Moment hierarchy for the spin-1/2 XXZ model in a field on a four-coordinated hexagonal net, J = (1, 1), Δ = 0.5, h = 2

Spins 1/2 with Pauli matrices X, Y, Z sit on an infinite four-coordinated hexagonal net. Its 3D cell has six sites (A1 to A6), and A5(0,0,−1) is A5 shifted by (0,0,−1) cells. Each cell's twelve bonds form two symmetry classes:
class 1, J₁ = 1: A1–A2, A1–A5, A2–A5(0,0,−1), A3–A4, A3–A6, A4–A6(0,0,1) (making chains)
class 2, J₂ = 1: A1–A4(1,0,0), A1–A4(1,0,−2), A2–A3, A2–A3(0,0,−2), A5–A6(0,−1,1), A5–A6(0,−1,−1) (making chains)
H = Σ J (XᵢXⱼ + YᵢYⱼ + Δ ZᵢZⱼ) − h Σ Zᵢ counts each bond once, with Δ = 0.5 and h = 2. Bound the ground-state energy per site, e.

Bounds and proved ranges are rounded outwards (lower ends down, upper ends up). Gaps and percentages come from the printed numbers.

Let t₁, t₂ be the means of ⟨XX + YY⟩ over each class, z₁, z₂ those of ⟨ZZ⟩ over each class and m that of ⟨Z⟩ over the sites. Then e = t₁ + t₂ + 0.5 z₁ + 0.5 z₂ − 2m. Averaged over spin rotations about z, a bond has ⟨XX⟩ = ⟨YY⟩ = t/2. Let each bond take the field 0.5 |J| from each end. One bond splits into blocks with ZZ = −1 and 1, with levels −2.5, 1.5, −0.5, 1.5. Term by term, e ≥ −2 × 2.5 = −5.0000.

Any state bounds e from above. These repeat a unit along the given cell vectors, perhaps with commuting or disjoint gates on top, so that interval arithmetic can evaluate them on the infinite lattice.
optimized unit | repeated by | e ≤
twelve unentangled spins | (1,0,0) (0,1,0) (0,0,2) | −2.3333
twelve spins with 24 commuting gates exp(−iθSᶻSᶻ), one a bond, in local axes | (1,0,0) (0,1,0) (0,0,2) | −2.5981
one 15-site and one 9-site cluster | (1,0,0) (0,1,2) (0,0,4) | −2.4904
one 15-site and one 9-site cluster joined by three 4-site and four 3-site gates | (1,0,0) (0,1,2) (0,0,4) | −2.5918

The matrix ⟨P†Q⟩ over any list of operators is positive semidefinite in every state. A ground state averaged over symmetries keeps its energy, so entries can be equated under translations and 12 point operations, and many vanish or coincide by spin symmetries and time reversal. Optimizing over the remaining entries, or moments, is a semidefinite program, whose dual certificate is verified in interval arithmetic. The list is centred on A1, with 1 included, and reach is the sum of an operator's sites' distances from the centre, in bonds. For example, with A1, A2, A4(1,0,0), A5 as sites 0 to 3, the matrix's real part includes
P \ Q | X₀ | X₁ | X₂ | iZ₀Y₂ | iZ₀Y₃
X₀ | 1 | (1/2)t₁ | (1/2)t₂ | (1/2)t₂ | (1/2)t₁
X₁ | (1/2)t₁ | 1 | ⟨X₁X₂⟩ | 0 | 0
X₂ | (1/2)t₂ | ⟨X₁X₂⟩ | 1 | −z₂ | 0
iZ₀Y₂ | (1/2)t₂ | 0 | −z₂ | 1 | ⟨Y₂Y₃⟩
iZ₀Y₃ | (1/2)t₁ | 0 | 0 | ⟨Y₂Y₃⟩ | 1

rung | operators added (how many) | moments | e ≥ | relative gap to −2.5981 | uncertified t₁, t₂, z₁, z₂, m | seconds
1 | X, Y, Z to reach 1 (15); H's own bond strings to reach 1 (12) | 23 | −3.0519 | 17% | −1.11, −1.11, −0.30, −0.30, 0.26 | <0.1
2 | X, Y, Z to reach 2 (51) | 123 | −3.0519 | 17% | −1.11, −1.11, −0.30, −0.30, 0.26 | <0.1
3 | other Pauli strings on bonds to reach 1 (24) | 163 | −2.8562 | 9.9% | −1.08, −1.08, −0.19, −0.19, 0.25 | <0.1
4 | products of spins two steps apart to reach 2 (162) | 698 | −2.7707 | 6.6% | −1.05, −1.05, −0.18, −0.18, 0.25 | 0.5
5 | three-spin products to reach 2 (162) | 717 | −2.7462 | 5.7% | −1.04, −1.04, −0.17, −0.17, 0.24 | 0.6
6 | X, Y, Z to reach 3 (141); H's own bond strings to reach 3 (48); other Pauli strings on bonds to reach 3 (96) | 3991 | −2.6977 | 3.8% | −1.02, −1.02, −0.14, −0.14, 0.26 | 19
Three-spin products live on connected triples.

Starting from rung 5's −2.7462, each group of operators is either dropped or extended by one shell, and the extensions' gains were used to choose rung 6:
operators | e ≥ if dropped | next reach (how many) | moments | e ≥ if extended
X, Y, Z | −2.7521 | 3 (141) | 2635 | −2.7212
H's own bond strings | −2.7462 | 3 (48) | 1494 | −2.7427
other Pauli strings on bonds | −2.7498 | 3 (96) | 1755 | −2.7297
products of spins two steps apart | −2.8032 | not run | – | –
three-spin products | −2.7707 | not run | – | –
Dropping products of spins two steps apart costs most, 0.057 or 38% of that rung's gap. Of the extensions that were run, that of X, Y, Z gains most, 0.025 or 17% of that rung's gap. Adding other Pauli strings on bonds gained 0.1957 at first, but only 0.0036 of that is lost by dropping them now.

Rung 6 raises the −5.0000 found by hand to −2.6977, with a separate certificate that isn't printed. So −2.6977 ≤ e ≤ −2.5981, which is 0.2648 to 0.3644 below the unentangled state's −2.3333. Minimizing and maximizing a mean under rung 5 and e ≤ −2.5981 bounds it too.
symmetry-averaged mean | rung 6, uncertified | best trial state | proved range
t₁ | −1.019 | −0.986 | −1.249 to −0.714
t₂ | −1.020 | −0.986 | −1.249 to −0.713
z₁ | −0.141 | −0.093 | not run
z₂ | −0.141 | −0.093 | not run
m | 0.259 | 0.267 | 0.047 to 0.451
XX on A1–A2(0,0,1) (2 steps) | 0.401 | not run | 0.064 to 0.554
XX on A1–A1(0,0,2) (2 steps) | 0.402 | not run | 0.068 to 0.554
XX on A1–A1(0,0,1) (3 steps) | −0.389 | not run | −0.747 to 0.333
XX on A1–A2(0,0,2) (3 steps) | −0.395 | not run | not run
XX on A1–A4(1,0,−1) (4 steps) | 0.404 | not run | not run

At other values of h, rung 5 and a state with commuting gates, its repeating unit and angles chosen afresh for each row, give these bounds, beside some of the rung's uncertified means:
h | e ≥ | e ≤ | relative gap | m | XX on A1–A2(0,0,1)
0.5 | −2.5273 | −2.3522 | 7.4% | 0.06 | 0.42
1 | −2.5693 | −2.4007 | 7.0% | 0.11 | 0.42
1.5 | −2.6414 | −2.4823 | 6.4% | 0.18 | 0.42
2.5 | −2.8857 | −2.7496 | 4.9% | 0.31 | 0.40
3 | −3.0612 | −2.9385 | 4.2% | 0.39 | 0.39
4 | −3.5283 | −3.4376 | 2.6% | 0.55 | 0.34